Barta bounds for the 4pπ level of LiH³⁺ at R = 10

An electron in ℝ³ has H = −½Δ − 3/r_A − 1/r_B in atomic units, with A and B fixed 10 apart. With ξ = (r_A+r_B)/10 and η = (r_B−r_A)/10, 4pπ is ρe^(iφ)f(ξ)g(η), in cylindrical ρ and φ, where f has 2 nodes and g has no node. We enclose its energy E without any integral.

Bounds are rounded outwards (lower ones down, upper ones up). Gaps come from the printed bounds.

For E = −(1/50)p², 2r_Ar_B(H−E) acts on fg as the sum of
X = −(ξ²−1)∂² − 4ξ∂ + p²(ξ²−1) − 40ξ and Y = −(1−η²)∂² + 4η∂ + p²(1−η²) − 20η.
X's third eigenvalue α and Y's lowest β grow with p and cancel at 4pπ, so α + β ≥ 0 at some p proves E ≥ −(1/50)p². Barta's inequality, applied between the nodes, keeps them within the ranges of Xf/f and Yg/g for trial functions with the right numbers of nodes. These ratios have poles unless Xf and Yg vanish at the nodes.

From below, take p = 4.2, t = (ξ−1)/(ξ+1) in [0,1), and f = (ξ+1)^(2.762) e^(−4.2ξ)h(t). Then Xf/f has the term (8.4×4.762 − 40)ξ ≥ 0.0008, and the rest is −28.7248 − 10.3906t − [t(1−t)²h″ + (2 − 13.276t − 5.524t²)h′]/h. Put h = (t−0.0846)(t−0.2523)exp(∫v dt) with v ≈ 0.0524 + 0.0594t, which makes Xf vanish at 0.0846 and 0.2523. That makes the rest
2.7382 − 0.6103t + 1.4208t² + 0.0373t³ + 0.0008t⁴ − 0.0035t⁵,
whose turning and end values are 2.7382 at t = 0, 2.6730 at 0.21 and 3.5833 at 1. Adding the ξ term's 0.0008, α ≥ 2.673.
Put g = exp(∫v dη) with v = 4.458 − 0.086η. Then Yg/g = 17.64 − 20η − 17.64η² − (1−η²)(19.7878 − 0.7668η + 0.0074η²) + 4η(4.458 − 0.086η)
= −2.1478 − 1.4012η + 1.7964η² − 0.7668η³ + 0.0074η⁴,
whose turning and end values are 1.8240 at η = −1, −2.5096 at 0.71, −2.5078 at 0.88 and −2.5120 at 1. So β ≥ −2.512, α + β ≥ 0.161, and E ≥ −(1/50)(4.2)² ≥ −0.3528. Here and below, coefficients are shown rounded, but each step and value uses the exact ones.

From above, take p = 4.17, and f = (ξ+1)^(2.79) e^(−4.17ξ)h(t). Then Xf/f has the term (8.34×4.79 − 40)ξ ≤ −0.0514, and the rest is −28.8486 − 10.5741t − [t(1−t)²h″ + (2 − 13.1t − 5.58t²)h′]/h. Put h = (t−0.086)(t−0.255)exp(∫v dt) with v ≈ 0.1389 − 0.1512t, which makes Xf vanish at 0.086 and 0.255. That makes the rest
1.9725 + 2.2778t − 3.0904t² − 0.2140t³ + 0.0878t⁴ − 0.0229t⁵,
whose turning and end values are 1.9725 at t = 0, 2.3833 at 0.36 and 1.0108 at 1. Adding the ξ term's −0.0514, α ≤ 2.332.
Put g = exp(∫v dη) with v = 4.95 − 0.65η. Then Yg/g = 17.3889 − 20η − 17.3889η² − (1−η²)(23.8525 − 6.435η + 0.4225η²) + 4η(4.95 − 0.65η)
= −6.4636 + 6.235η + 3.4411η² − 6.435η³ + 0.4225η⁴,
whose turning and end values are −2.4000 at η = −1, −7.9861 at −0.41, −2.3935 at 0.81 and −2.8000 at 1. So β ≤ −2.393, α + β ≤ −0.061, and E ≤ −(1/50)(4.17)² ≤ −0.3477.

At p = 4.2, α's floor 2.673 becomes −4.83 with the node 0.0846 at 0.0746, −176.41 with the node 0.0846 at 0.0946, −111.95 with the node 0.2523 at 0.2423 and −1.21 with the node 0.2523 at 0.2623. At p = 4.2, β's floor −2.512 becomes −20.35 without the coefficient 4.458 and −2.76 without the coefficient −0.086. Without (ξ+1)^(2.762), Xf/f would fall like −23.2ξ and give no bound.

Tuning p, the nodes and the polynomials in the two exponents, of the listed degrees in t and η, gives these bounds on E. It starts from a fit to the finite-difference results below. The slack is how far the floors lie under α and β at the true p.
degrees | lower | upper | gap/(−E) | slack under α, β | time
2, 0 | −0.545 | −0.192 | 101% | 0.0001, 17 | 0.2 s
2, 1 | −0.352 | −0.328 | 6.8% | 0.0001, 0.04 | 0.1 s
3, 2 | −0.3513 | −0.3496 | 0.48% | <10⁻⁶, 0.005 | 0.1 s
3, 3 | −0.35120 | −0.35097 | 0.065% | <10⁻⁶, 0.0006 | 0.1 s
4, 4 | −0.351191 | −0.351167 | 0.0068% | <10⁻⁶, 0.0002 | 0.2 s
5, 6 | −0.3511896 | −0.3511881 | 0.00043% | <10⁻⁶, 0.0001 | 0.2 s
6, 8 | −0.35118903 | −0.35118877 | 7.4×10⁻⁵% | <10⁻⁶, 1×10⁻⁵ | 0.2 s

Finite differences, uncertified, give E ≈ −0.351189 and α = −β ≈ 2.534, with f vanishing at t ≈ 0.085 and 0.253. At degree 2, the best Yg/g touches its floor at 0.70 (weight 0.70) and 1.00 (weight 0.30), the weights being the Lagrange multipliers of the search for the highest floor. As a distribution these have ⟨η⟩ = 0.79 and ⟨η²⟩ = 0.64, against the true 0.79 and 0.64.